Ground-state bootstrap of a soft mode with three components

On the whole of ℝ³, with ħ = 1, H = ½(p_x² + p_y² + p_z²) + V and
  V = −3(x² + y² + z²) − 0.1(x² + y² + z²)² + 0.5(x²y² + x²z² + y²z²) + 0.1(x² + y² + z²)³ + (xy + yz + xz) − 0.5xy.
Bound the ground energy E₀ on both sides.

Bounds, including derived ones, are rounded outwards (lower ones down, upper ones up). Widths and growth factors come from the printed numbers.

Expanded, V = 0.1x⁶ + 0.3x⁴y² + 0.3x⁴z² + 0.3x²y⁴ + 0.6x²y²z² + 0.3x²z⁴ + 0.1y⁶ + 0.3y⁴z² + 0.3y²z⁴ + 0.1z⁶ − 0.1x⁴ + 0.3x²y² + 0.3x²z² − 0.1y⁴ + 0.3y²z² − 0.1z⁴ − 3x² + 0.5xy + xz − 3y² + yz − 3z². The ground state is invariant under (x, y, z) → (−x, −y, −z) and (x, y) → (y, x). The partial derivatives of V are
  V_x = 0.6x⁵ + 1.2x³y² + 1.2x³z² + 0.6xy⁴ + 1.2xy²z² + 0.6xz⁴ − 0.4x³ + 0.6xy² + 0.6xz² − 6x + 0.5y + z
  V_y = 0.6x⁴y + 1.2x²y³ + 1.2x²yz² + 0.6y⁵ + 1.2y³z² + 0.6yz⁴ + 0.6x²y − 0.4y³ + 0.6yz² + 0.5x − 6y + z
  V_z = 0.6x⁴z + 1.2x²y²z + 1.2x²z³ + 0.6y⁴z + 1.2y²z³ + 0.6z⁵ + 0.6x²z + 0.6y²z − 0.4z³ + x + y − 6z
Stationarity, ⟨[H, O]⟩ = 0, gives
  O = xp_x: ⟨p_x²⟩ = 0.6⟨x⁶⟩ + 1.2⟨x⁴y²⟩ + 1.2⟨x⁴z²⟩ + 0.6⟨x²y⁴⟩ + 1.2⟨x²y²z²⟩ + 0.6⟨x²z⁴⟩ − 0.4⟨x⁴⟩ + 0.6⟨x²y²⟩ + 0.6⟨x²z²⟩ − 6⟨x²⟩ + 0.5⟨xy⟩ + ⟨xz⟩
  O = zp_z: ⟨p_z²⟩ = 0.6⟨x⁴z²⟩ + 1.2⟨x²y²z²⟩ + 1.2⟨x²z⁴⟩ + 0.6⟨y⁴z²⟩ + 1.2⟨y²z⁴⟩ + 0.6⟨z⁶⟩ + 0.6⟨x²z²⟩ + 0.6⟨y²z²⟩ − 0.4⟨z⁴⟩ + ⟨xz⟩ + ⟨yz⟩ − 6⟨z²⟩
  O = xp_z − zp_x: ⟨x³z⟩ − ⟨xz³⟩ + ⟨x²⟩ + ⟨xy⟩ − 0.5⟨yz⟩ − ⟨z²⟩ = 0
  O = yp_z − zp_y: ⟨y³z⟩ − ⟨yz³⟩ + ⟨xy⟩ − 0.5⟨xz⟩ + ⟨y²⟩ − ⟨z²⟩ = 0
So E₀ = ⟨ε⟩, with ε = 0.4x⁶ + 1.2x⁴y² + 1.2x⁴z² + 1.2x²y⁴ + 2.4x²y²z² + 1.2x²z⁴ + 0.4y⁶ + 1.2y⁴z² + 1.2y²z⁴ + 0.4z⁶ − 0.3x⁴ + 0.9x²y² + 0.9x²z² − 0.3y⁴ + 0.9y²z² − 0.3z⁴ − 6x² + xy + 2xz − 6y² + 2yz − 6z².

Every state has ⟨O†O⟩ ≥ 0, and the ground state also has ⟨O†[H, O]⟩ ≥ 0, as O cannot lower its energy.

Give weight 1 to x, y and z and weight 3 to each momentum. Both conditions, for all O up to a total weight, and stationarity, for products of two such O, form a semidefinite program in the moments. Its least and greatest ⟨H⟩ bound E₀, and its duals are checked exactly. The width between the bounds is relative to the zero-point energy, E₀ − min V ≈ 3.64.

constraints | free moments | lower | upper | width | seconds
⟨V⟩ with position moments only | 29 | −8.2740 | none | — | 0.03
weight 3, without ⟨O†[H, O]⟩ ≥ 0 | 28 | −5.82 | none | — | 0.05
weight 3 (23 operators) | 37 | −5.82 | −1.97 | 1.1 | 0.1
weight 4 (47 operators) | 88 | −4.81 | −3.03 | 0.49 | 0.7
weight 5 (86 operators) | 165 | −4.682 | −4.21 | 0.13 | 6
weight 6 (150 operators) | 269 | −4.63746 | −4.51 | 0.035 | 43

Trial states give E₀ ≤ −3.97 (Hartree product) and E₀ ≤ −4.63662 (24 oscillator states a variable). The bootstrap's upper bound passes the first at weight 5.

With constraints left out at weight 4, each bound's distance from the opposite end of the best interval, [−4.63746, −4.63662], grows by the factor in brackets:

restriction | lower | upper
momenta appear in no product | −4.94 (×1.7) | −2.05 (×1.6)
no O above weight 3 mixes variables | −5.30 (×3.8) | −1.97 (×1.7)
no O above weight 3 mixes three variables | −4.82 (×1.1) | −2.90 (×1.1)
⟨O†[H, O]⟩ ≥ 0 only to weight 3, stationarity kept | −4.81 (×1.0) | −2.99 (×1.0)
no O of weight 4 acts on z | −5.37 (×4.2) | −1.97 (×1.7)

The same constraints bound other means. The further columns are uncertified.

mean of | certified at weight 4 | a loose optimum at weight 3, without ⟨O†[H, O]⟩ ≥ 0 | Hartree product state
x² | [0.60, 1.18] | 1.083 | 0.44
z² | [0.4, 1.7] | 1.19 | 2.02
xy | [−0.57, 0.28] | −0.018 | 0.17
yz | [−0.62, −0.04] | −0.38 | −0.56
x⁴ | [0.9, 2.8] | 3.165 | 0.44
p_x² | [0.46, 1.30] | 0.83 | 0.99

The loose optimum has ⟨x⁴⟩/⟨x²⟩² = 2.70, while the true ratio is in [0.6, 7.8]. The covariance of x and y is in [−0.57, 0.28], which leaves its sign open. The variance of z is at least 0.4, so the dipole sum rule makes its polarizability at least 4 × 0.4² ≥ 0.640.